Three different atoms in a one-dimensional trap

Atoms A, B and C of masses 1, 1 and 3 move on a continuous line, each in a harmonic trap with ħ = ω = 1. Pairs repel by gδ(x − x′), with g(AB) = 0.5, g(AC) = 1 and g(BC) = 5. E is the second level of odd parity of the internal motion, without the centre of mass's ½.

Bounds are rounded outwards (lower ones down, upper ones up). Gaps come from the printed numbers.

In mass-scaled coordinates this is a plane oscillator, where a pair of reduced mass μ makes a δ line of strength γ = g√μ: 0.5√(1/2) = 0.35355 for AB, 1√(3/4) = 0.86603 for AC and 5√(3/4) = 4.3301 for BC. Each ordering fills a wedge of angle φ, with cos²φ = (1/2) × (3/4)/1² = 3/8 (52.24°) for BAC, cos²φ = (1/2) × (3/4)/1² = 3/8 (52.24°) for ABC and cos²φ = (3/4) × (3/4)/3² = 1/16 (75.52°) for ACB. Free levels are 2, 2, 4, 4, 4, 4, 6, 6, …, and hard cores on all three pairs give 1 + 180°/52.24° in BAC, so 2 ≤ E ≤ 4.446.

In the free states with (1, 0) and (0, 1) quanta along and across AB, √π V = 0.35355 × [[1, 0], [0, 0]] + 0.86603 × [[3/8, 0.4841], [0.4841, 5/8]] + 4.3301 × [[3/8, −0.4841], [−0.4841, 5/8]] ≈ [[2.302, −1.677], [−1.677, 3.248]], with eigenvalues 1.033 and 4.517, so first order estimates 2 + 4.517/√π = 4.548, beyond even the hard-core value.

Weinstein weakens each line by letting it act on only n Hermite modes. With G their free resolvent, each negative eigenvalue of 1/γ + G(ε) is a level lifted above ε. Take ε = 2.9 and the mode x exp(−x²/2), which leaves 1.4 for the motion across. On one line G = Γ(−0.45)/2Γ(0.05) = −0.0922. Between lines whose directions differ by θ, √π G = Σⱼ C(2j, j) 4⁻ʲ cos²ʲ⁻¹θ (cos²θ − 2j sin²θ)/(2j + 2 − ε):
AB and AC, θ = 52.24°: √(3/8) × [−1/0.9 − (7/16)/1.1 − (153/512)/3.1 − (1215/8192)/5.1 − 0.0667/7.1 + …], so the whole series gives G = −0.5695
AB and BC, θ = 52.24°: √(3/8) × [−1/0.9 − (7/16)/1.1 − (153/512)/3.1 − (1215/8192)/5.1 − 0.0667/7.1 + …], so G = −0.5695
AC and BC, θ = 180° − 75.52°: −√(1/16) × [−1/0.9 − (29/32)/1.1 − (177/2048)/3.1 − 0.00679/5.1 − 0.000497/7.1 + …], so G = 0.2771.
On AB, AC and BC, 1/γ + G = [[2.8284 − 0.0922, −0.5695, −0.5695], [−0.5695, 1.1547 − 0.0922, 0.2771], [−0.5695, 0.2771, 0.2309 − 0.0922]], with eigenvalues −0.0061, 0.897 and 3.05. Of two free levels under 2.9, one can stay, so E ≥ 2.9. At 2.95, [[2.783, −0.557, −0.557], [−0.557, 1.110, 0.274], [−0.557, 0.274, 0.186]] lifts zero of two, too few.

Rayleigh–Ritz with polynomials in each wedge's polar coordinates gives upper bounds. Gaps are relative to the shift from 2, about 0.918.
n | trial functions | lower | upper | gap | time
1 | 6 | 2.90 | 3.20 | 33% | 0.12 s
2 | 18 | 2.9168 | 2.9204 | 0.39% | 0.14 s
4 | 60 | 2.91775 | 2.91790 | 0.016% | 0.15 s
8 | 126 | 2.917867 | 2.917888 | 0.0023% | 0.21 s
16 | 270 | 2.9178837 | 2.9178871 | 0.00037% | 0.42 s
32 | 432 | 2.91788645 | 2.91788701 | 6.1×10⁻⁵% | 1.0 s
So 2.91788645 ≤ E ≤ 2.91788701. Eight modes give 2.845 without AB (whose trial ⟨V⟩ is 0.085), 2.893 without AC (whose trial ⟨V⟩ is 0.029) and 2.464 without BC (whose trial ⟨V⟩ is 0.216).

The same methods enclose the other low levels of this symmetry.
level | free | bounds (lower at n = 8) | all cores hard
lowest | 2 | [2.464747, 2.464754] | 1 + 180°/75.52° ≈ 3.383 in ACB
third | 4 | [4.124358, 4.124360] | 1 + 180°/52.24° ≈ 4.446 in ABC
fourth | 4 | [4.411428, 4.411442] | 3 + 180°/75.52° ≈ 5.383 in ACB
fifth | 4 | [4.852774, 4.852843] | 1 + 360°/75.52° ≈ 5.767 in ACB
sixth | 4 | [4.937917, 4.937921] | 3 + 180°/52.24° ≈ 6.446 in BAC

Scaling all couplings:
g(AB), g(AC), g(BC) | lower at n = 16 | upper
0.05, 0.1, 0.5 | 2.2193094 | 2.2193095
0.25, 0.5, 2.5 | 2.6800263 | 2.6800276
1, 2, 10 | 3.1357056 | 3.1357121
5, 10, 50 | 3.827374 | 3.827386